Classical Heisenberg spins on the ABC-stacked triangular lattice, with J₁ and J₂

The infinite ABC-stacked triangular lattice consists of the integer points (x, y, z) with x − y ≡ z mod 3, with metric R² = x² + xy + y² + 4z². Each site has a classical unit vector S in three dimensions, and H = Σ J Sᵢ·Sⱼ, counting each pair once, with couplings labelled by symmetry class.

class | R² | example | pairs per site
1 | 3 | (0,0,0) to (1,1,0) | 3
2 | 5 | (0,0,0) to (1,0,1) | 3

Bound the ground-state energy per site, E₀, for (J₁, J₂) = (2, 1), (20, 11) and (5, 2).

Decimal bounds are rounded outwards (lower ones down, upper ones up). Gaps come from the printed bounds.

The Luttinger–Tisza method relaxes |S| = 1 on every site to ⟨|S|²⟩ = 1 on average. The energy is then a quadratic form in Fourier modes, so E₀ ≥ min λ(k), where λ is Λ = ½ Σ J e^(ik·r), summed over the separations r. Here k·r = ux + vy + wz.
Λ = J₁(cos(2u−v) + cos(u+v) + cos(u−2v)) + J₂(cos(u+w) + cos(u−v−w) + cos(v−w))

Symmetric points of the zone give:
k₁ = (0°, 0°, 0°): 3J₁ + 3J₂
k₂ = (0°, 0°, 180°): 3J₁ − 3J₂
k₃ = (−60°, 60°, 60°): J₂ − J₁
k₄ = (60°, −60°, 120°): −J₁ − J₂

For (2, 1), in terms of each class's mean C = ⟨Sᵢ·Sⱼ⟩, the energy per site is E = 6C₁ + 3C₂ ≥ −9. A squared sum of the spins a, b, c, … of a cluster is never negative, and averaging it over the cluster's symmetry images constrains these means. Brackets give the classes of its pairs. Elaborate squares can do better than simple ones, but are listed only where they match the best bound from λ.
On the tetrahedron a (2,−1,0), b (0,0,0), c (1,1,0), d (1,0,1) [ab, ac, bc in class 1; ad, bd, cd in 2], L₁ = ⟨|2a + 2b + 2c + d|²⟩ = 13 + 24C₁ + 12C₂ ≥ 0. So E + 13/4 = (1/4)L₁ ≥ 0.
In floating point, λ = 9, 3, −1, −3 at the symmetric points. The least found is −13/4, at k = (100°, −14.2°, 140.6°).
Coplanar spins at azimuth k·r on the site at r, with k = (104.5°, 0°, 180°), all at polar angle 90° (as whenever none is given), have C = (−0.45846, −0.16641) and E ≤ −3.2499. So −13/4 ≤ E₀ ≤ −3.2499. Relative to the size of the upper bound, the gaps were 177% (bonds) and 0.0031% (squares, at the level of rounding). The lower bound used only ⟨|S|²⟩ = 1, so it holds for every mode. The uniform mode has eigenvalue 9, so at magnetization M, E ≥ −13/4 + (49/4)M², and a field h ≥ 49/2, which adds −hM, saturates the spins.

For (20, 11), E = 60C₁ + 33C₂ ≥ −93.
On the sites of L₁, ⟨|a + b + c + d|²⟩ = 4 + 6C₁ + 6C₂, so L₂ = 2 + 3C₁ + 3C₂ ≥ 0. So E + 133/4 = (9/4)L₁ + 2L₂ ≥ 0.
Here λ = 93, 27, −9, −31 at the symmetric points. The least found is −33.0250, at k = (97.8°, −16.1°, 140°). A grid of N steps along each reciprocal period misses at most B(2π/N)²/8, where B sums bounds on Λ's second derivatives in those phases. With B = 135, the grids N = 8, 64, 2048 (refined only where needed, in interval arithmetic) have the least λ = −32.8406, −33.0248, −33.0250, and so prove E₀ ≥ −43.3, −33.19, −33.0252, in 2 s.
Coplanar spins with k = (103°, 0°, 180°) have C = (−0.449565, −0.183366) and E ≤ −33.0249. So −33.0252 ≤ E₀ ≤ −33.0249. The gaps were 182% (bonds), 0.68% (squares) and 0.00091% (Luttinger–Tisza, all from the grid and rounding).

For (5, 2), E = 15C₁ + 6C₂ ≥ −21.
On the equilateral triangle a (2,−1,0), b (0,0,0), c (1,1,0) [all pairs in class 1], ⟨|a + b + c|²⟩ = 3 + 6C₁, so L₃ = 1 + 2C₁ ≥ 0. So E + 8 = (1/2)L₁ + (3/2)L₃ ≥ 0.
Here λ = 21, 9, −3, −7 at the symmetric points. The least found is −79/10, at k = (108.9°, −15.7°, 100.3°). With B = 30, the grids N = 8, 64, 2048 have the least λ = −7.8995, −7.8995, −79/10, and so prove E₀ ≥ −10.3, −7.936, −7.9001, in 1 s.
Coplanar spins with k = (107.5°, 0°, 180°) have C = (−0.4735, −0.1329) and E ≤ −7.8999. So −7.9001 ≤ E₀ ≤ −7.8999. The gaps were 166% (bonds), 1.3% (squares) and 0.0025% (Luttinger–Tisza, all from the grid and rounding).